Free energy of the general five-state clock model on the square-kagome lattice

The infinite square-kagome lattice has sites A to F in each cell (x,y). The bonds are A–B, A–C, A–D, A–F(0,−1), B–C(1,0), B–E, B–F(0,−1), C–D, C–E(−1,0), D–E, D–F, E–F and their translates, where a bare letter means cell 0. Each site has an arrow at 0 to 4 times 72°. δᵢⱼ is 1 for parallel arrows, aᵢⱼ is 1 for arrows 72° apart, and both are otherwise 0. The Boltzmann weight has a factor (5/3)^δᵢⱼ · (1/2)^aᵢⱼ for each bond. Z sums these weights on a box of N sites with free boundaries. Bound p = lim (ln Z)/N, which is −βf per site.

Bounds are rounded outwards (lower ones down, upper ones up). Gaps and percentages come from the printed numbers.

Give the states 0, 1, 2, 3, 4 independent probabilities (13/21, 1/42, 1/6, 1/6, 1/42) on every site. By Gibbs–Bogoliubov, p is at least any state's entropy plus its mean log weight, here 1.0721 + 0.8798 ln(5/3) + 0.2608 ln(1/2), so p ≥ 1.3407.

Order the sites by y, then x, then letter, and write the weight as a product of one factor W per site, which depends on that site and on a few earlier ones, its shield. Summing over the last site turns its W into a number R(shield), and so on backwards, so each site multiplies Z by between min R and max R. Moving a positive factor from some sites in one W to their translates in another leaves p unchanged, and can make R more even. Each site is numbered 0, and its shield 1, 2, … is the first k of its list, but always includes those before the semicolon, with which it interacts.
A: F(0,−1); B(−1,0), E(−1,0), F(1,−1), F(−1,0)
B: A, F(0,−1); F(1,−1), B(−1,0), E(−1,0)
C: A, E(−1,0), B(−1,0); B, F(1,−1)
D: C, A; B, F(1,−1), F(−1,0)
E: D, B; F(1,−1), F(−1,0), F(2,−1)
F: E, D; F(−1,0), F(1,−1), F(−2,0)
Shield states are listed up to rotations and reflections of all the spins together.

With nothing moved, only the sites that interact with site 0 matter.
A: W = (5/3)^δ₀₁ · (1/2)^a₀₁, and R = 5/3 + 2×1/2 + 2 = 14/3 always.
B: W = (5/3)^(δ₀₁ + δ₀₂) · (1/2)^(a₀₁ + a₀₂), so R(00) = 25/9 + 2×1/4 + 2 = 95/18, R(01) = 2×5/6 + 2×1/2 + 1 = 11/3, R(02) = 2×5/3 + 1/4 + 2×1/2 = 55/12.
C: W = (5/3)^(δ₀₁ + δ₀₂ + δ₀₃) · (1/2)^(a₀₁ + a₀₂ + a₀₃), so R(000) = 125/27 + 2×1/8 + 2 = 743/108, R(001) = R(010) = R(011) = 25/18 + 5/12 + 1/2 + 1 + 1/4 = 32/9, R(002) = R(020) = R(022) = 25/9 + 1/8 + 5/3 + 1/2 + 1/4 = 383/72, R(012) = R(014) = R(021) = 2×5/6 + 5/12 + 2×1/2 = 37/12, R(013) = R(023) = R(024) = 2×5/6 + 2×1/4 + 5/3 = 23/6.
D: W = (5/3)^(δ₀₁ + δ₀₂) · (1/2)^(a₀₁ + a₀₂), so R(00) = 25/9 + 2×1/4 + 2 = 95/18, R(01) = 2×5/6 + 2×1/2 + 1 = 11/3, R(02) = 2×5/3 + 1/4 + 2×1/2 = 55/12.
E: W = (5/3)^(δ₀₁ + δ₀₂) · (1/2)^(a₀₁ + a₀₂), so R(00) = 25/9 + 2×1/4 + 2 = 95/18, R(01) = 2×5/6 + 2×1/2 + 1 = 11/3, R(02) = 2×5/3 + 1/4 + 2×1/2 = 55/12.
F: W = (5/3)^(δ₀₁ + δ₀₂) · (1/2)^(a₀₁ + a₀₂), so R(00) = 25/9 + 2×1/4 + 2 = 95/18, R(01) = 2×5/6 + 2×1/2 + 1 = 11/3, R(02) = 2×5/3 + 1/4 + 2×1/2 = 55/12.
Hence 14/3 × 11/3 × 37/12 × 11/3 × 11/3 × 11/3 ≤ e^(6p) ≤ 14/3 × 95/18 × 743/108 × 95/18 × 95/18 × 95/18, and 1.310 ≤ p ≤ 1.688.

At k = 1, move factors from 1,2 of B to 0,1 of A; 2,3 of C to 0,2 of E; 1,2 of F to 0,1 of E and 1,2 of D to 0,1 of C.
A: W = (5/3)^δ₀₁ · (1/2)^a₀₁ · (6/5)^δ₀₁ · (4/5)^a₀₁, and R = 2 + 2×2/5 + 2 = 24/5 always.
B: W = (5/3)^(δ₀₁ + δ₀₂) · (1/2)^(a₀₁ + a₀₂) · (5/6)^δ₁₂ · (5/4)^a₁₂, so R(00) = 125/54 + 2×5/24 + 2×5/6 = 475/108, R(01) = R(02) = 2×25/24 + 2×5/8 + 5/4 = 55/12.
C: W = (5/3)^(δ₀₁ + δ₀₂ + δ₀₃) · (1/2)^(a₀₁ + a₀₂ + a₀₃) · (5/6)^δ₂₃ · (4/5)^a₀₁, so R(000) = 625/162 + 2×1/12 + 2×5/6 = 461/81, R(001) = R(010) = 154/45, R(002) = R(020) = 236/45, R(011) = 25/72 + 25/27 + 5/24 + 5/6 + 1/3 = 143/54, R(012) = R(021) = 29/10, R(013) = R(024) = 217/60, R(014) = 11/4, R(022) = 935/216, R(023) = 56/15.
D: W = (5/3)^(δ₀₁ + δ₀₂) · (1/2)^(a₀₁ + a₀₂) · (5/4)^a₁₂, so R(00) = 25/9 + 2×1/4 + 2 = 95/18, R(01) = R(02) = 2×25/24 + 2×5/8 + 5/4 = 55/12.
E: W = (5/3)^(δ₀₁ + δ₀₂) · (1/2)^(a₀₁ + a₀₂) · (6/5)^(δ₀₁ + δ₀₂) · (4/5)^a₀₁, so R(00) = 4 + 2×1/5 + 2 = 32/5, R(01) = 2 + 4/5 + 1/2 + 2/5 = 37/10, R(02) = 2×2 + 1/5 + 1/2 + 2/5 = 51/10.
F: W = (5/3)^(δ₀₁ + δ₀₂) · (1/2)^(a₀₁ + a₀₂) · (5/6)^δ₁₂ · (5/4)^a₁₂, so R(00) = 125/54 + 2×5/24 + 2×5/6 = 475/108, R(01) = R(02) = 2×25/24 + 2×5/8 + 5/4 = 55/12.
Hence 24/5 × 475/108 × 143/54 × 55/12 × 37/10 × 475/108 ≤ e^(6p) ≤ 24/5 × 55/12 × 461/81 × 95/18 × 32/5 × 55/12, and 1.389 ≤ p ≤ 1.646.

Next, arbitrary moved factors are optimized for each side separately, the lower one by a local search. The upper bound is then the Markov entropy decomposition, which replaces the entropy per site by that of a site given its shield. Gaps are relative to Δ = p − 1.2593, the gain over uniformly random states, which is 0.262 at the midpoint of the best bounds.
k | shield states | p ≥ | p ≤ | gap/Δ | time
1 | 26 | 1.428 | 1.622 | 74% | 0.2 s
2 | 28 | 1.435 | 1.608 | 66% | 0.3 s
3 | 78 | 1.498 | 1.548 | 19% | 0.5 s
4 | 378 | 1.512 | 1.531 | 7.3% | 4 s
5 | 1,878 | 1.5178 | 1.5255 | 2.9% | 3 s

The Bethe approximation, 1.4715, lies 18% of Δ below the best lower bound. At k = 4, the upper bound is 1.688 with nothing moved, no better with one-site factors, 1.532 with pairs and 1.531 with triples, as with all factors.

The local distribution that attains the k = 5 upper bound has, uncertified, ⟨δᵢⱼ⟩ = 0.434 and ⟨aᵢⱼ⟩ = 0.147, against 0.440 and 0.130 in the product state. With the weight (1/2)^(aᵢⱼ) changed to w^(aᵢⱼ), w = 5/12 gives p ≤ 1.4798 and w = 3/5 gives p ≤ 1.5879. As p is convex in ln w, with slope 2⟨aᵢⱼ⟩, chords to p ≥ 1.5178 prove 0.104 ≤ ⟨aᵢⱼ⟩ ≤ 0.193, averaged over bonds.